Testing eleven moments of two boson modes

The a are boson annihilation operators. Does any state have these means?
  (a) ⟨a₂²⟩ = −0.6, ⟨a₁²a₂⟩ = 0.3, ⟨a₁³a₂⟩ = −0.1, ⟨a₁†a₁⟩ = 0.9, ⟨a₂†a₂⟩ = 1.1, ⟨a₁†a₁²⟩ = 0.6, ⟨a₂†a₁²⟩ = 0.1, ⟨a₂†a₁³⟩ = −0.6, ⟨a₁†²a₁²⟩ = 0.6, ⟨a₁†a₁a₂²⟩ = 0.4, ⟨a₁†a₂†a₁a₂⟩ = 0.85
  (b) ⟨a₂²⟩ = −0.1, ⟨a₁²a₂⟩ = 0, ⟨a₁³a₂⟩ = 0, ⟨a₁†a₁⟩ = 1.3, ⟨a₂†a₂⟩ = 0.04, ⟨a₁†a₁²⟩ = 0, ⟨a₂†a₁²⟩ = −0.16, ⟨a₂†a₁³⟩ = −0.2, ⟨a₁†²a₁²⟩ = 1.28, ⟨a₁†a₁a₂²⟩ = 0.4, ⟨a₁†a₂†a₁a₂⟩ = 0.02
  (c) ⟨a₂²⟩ = 0.6, ⟨a₁²a₂⟩ = −0.1, ⟨a₁³a₂⟩ = −0.1, ⟨a₁†a₁⟩ = 0.5, ⟨a₂†a₂⟩ = 0.9, ⟨a₁†a₁²⟩ = 0, ⟨a₂†a₁²⟩ = 0.1, ⟨a₂†a₁³⟩ = −0.3, ⟨a₁†²a₁²⟩ = 0.2, ⟨a₁†a₁a₂²⟩ = 0.6, ⟨a₁†a₂†a₁a₂⟩ = 0
  (d) ⟨a₂²⟩ = 0.2, ⟨a₁²a₂⟩ = −0.1, ⟨a₁³a₂⟩ = 0.2, ⟨a₁†a₁⟩ = 0.2, ⟨a₂†a₂⟩ = 1.4, ⟨a₁†a₁²⟩ = 0, ⟨a₂†a₁²⟩ = 0.5, ⟨a₂†a₁³⟩ = 0.4, ⟨a₁†²a₁²⟩ = 0.2, ⟨a₁†a₁a₂²⟩ = −0.2, ⟨a₁†a₂†a₁a₂⟩ = 0.1

(a) For A = x₁·a₁ + x₂·a₁†a₂† + x₃·a₁†a₂ + x₄·a₁² with real x, every state has ⟨A†A⟩ = xᵀMx ≥ 0. Here Mᵢⱼ is the real part of ⟨Oᵢ†Oⱼ⟩, for the operators O in A. The given means are real, so the adjoint of each operator has the same mean:
  M₁₁ = ⟨a₁†a₁⟩; M₁₂ = ⟨a₁²a₂⟩; M₁₃ = ⟨a₂†a₁²⟩; M₁₄ = ⟨a₁†a₁²⟩
  M₂₂ = 1 + ⟨a₁†a₁⟩ + ⟨a₂†a₂⟩ + ⟨a₁†a₂†a₁a₂⟩; M₂₃ = ⟨a₂²⟩ + ⟨a₁†a₁a₂²⟩; M₂₄ = ⟨a₁³a₂⟩
  M₃₃ = ⟨a₂†a₂⟩ + ⟨a₁†a₂†a₁a₂⟩; M₃₄ = ⟨a₂†a₁³⟩
  M₄₄ = ⟨a₁†²a₁²⟩
With the given numbers, M = [[0.9, 0.3, 0.1, 0.6], [0.3, 3.85, −0.2, −0.1], [0.1, −0.2, 1.95, −0.6], [0.6, −0.1, −0.6, 0.6]]. No principal 2 × 2 minor is negative. Completing squares,
  20xᵀMx = (1/3)(6x₁ − x₂ − 6x₃ + 6x₄)² + (2/3)(3x₁ + 4x₂ + 7x₃)² + (2/297)(99x₂ − 37x₃)² − (4421/297)x₃².

The squared forms are independent, so a negative coefficient makes xᵀMx negative for some x, and no state has these means. For example, A = 2a₁ − 3a₁² − a₁†a₂ demands 4⟨a₁†a₁⟩ + ⟨a₂†a₂⟩ − 4⟨a₂†a₁²⟩ − 12⟨a₁†a₁²⟩ + 6⟨a₂†a₁³⟩ + ⟨a₁†a₂†a₁a₂⟩ + 9⟨a₁†²a₁²⟩ ≥ 0, but 4·0.9 + 1.1 − 4·0.1 − 12·0.6 + 6·(−0.6) + 0.85 + 9·0.6 = −0.25.

(b) With the given numbers, M = [[1.3, 0, −0.16, 0], [0, 2.36, 0.3, 0], [−0.16, 0.3, 0.06, −0.2], [0, 0, −0.2, 1.28]]. Completing squares,
  50xᵀMx = (1/16)(−5x₃ + 32x₄)² + (1/65)(65x₁ − 8x₃)² + (1/118)(118x₂ + 15x₃)² − (89211/61360)x₃².

No state has these means: A = a₁ + a₁² + 5a₁†a₂ − a₁†a₂† demands 1 + 2⟨a₁†a₁⟩ − 10⟨a₂²⟩ + 26⟨a₂†a₂⟩ − 2⟨a₁²a₂⟩ + 10⟨a₂†a₁²⟩ + 2⟨a₁†a₁²⟩ − 2⟨a₁³a₂⟩ + 10⟨a₂†a₁³⟩ − 10⟨a₁†a₁a₂²⟩ + 26⟨a₁†a₂†a₁a₂⟩ + ⟨a₁†²a₁²⟩ ≥ 0, but 1 + 2·1.3 − 10·(−0.1) + 26·0.04 + 10·(−0.16) + 10·(−0.2) − 10·0.4 + 26·0.02 + 1.28 = −0.16.

(c) With the given numbers, M = [[0.5, −0.1, 0.1, 0], [−0.1, 2.4, 1.2, −0.1], [0.1, 1.2, 0.9, −0.3], [0, −0.1, −0.3, 0.2]]. Completing squares,
  10xᵀMx = (1/2)(−x₂ − 3x₃ + 2x₄)² + (1/5)(5x₁ − x₂ + x₃)² + (1/430)(107x₂ + 43x₃)² − (143/43)x₂².

No state has these means: A = a₁ − 2a₁² − 2a₁†a₂ + a₁†a₂† demands 1 + 2⟨a₁†a₁⟩ − 4⟨a₂²⟩ + 5⟨a₂†a₂⟩ + 2⟨a₁²a₂⟩ − 4⟨a₂†a₁²⟩ − 4⟨a₁†a₁²⟩ − 4⟨a₁³a₂⟩ + 8⟨a₂†a₁³⟩ − 4⟨a₁†a₁a₂²⟩ + 5⟨a₁†a₂†a₁a₂⟩ + 4⟨a₁†²a₁²⟩ ≥ 0, but 1 + 2·0.5 − 4·0.6 + 5·0.9 + 2·(−0.1) − 4·0.1 − 4·(−0.1) + 8·(−0.3) − 4·0.6 + 4·0.2 = −0.1.

(d) With the given numbers, M = [[0.2, −0.1, 0.5, 0], [−0.1, 2.7, 0, 0.2], [0.5, 0, 1.5, 0.4], [0, 0.2, 0.4, 0.2]]. Completing squares,
  10xᵀMx = 2(x₂ + 2x₃ + x₄)² + (1/2)(2x₁ − x₂ + 5x₃)² + (1/98)(49x₂ − 3x₃)² − (274/49)x₃².

No state has these means: A = 2a₁ + a₁² − a₁†a₂ demands 4⟨a₁†a₁⟩ + ⟨a₂†a₂⟩ − 4⟨a₂†a₁²⟩ + 4⟨a₁†a₁²⟩ − 2⟨a₂†a₁³⟩ + ⟨a₁†a₂†a₁a₂⟩ + ⟨a₁†²a₁²⟩ ≥ 0, but 4·0.2 + 1.4 − 4·0.5 − 2·0.4 + 0.1 + 0.2 = −0.3.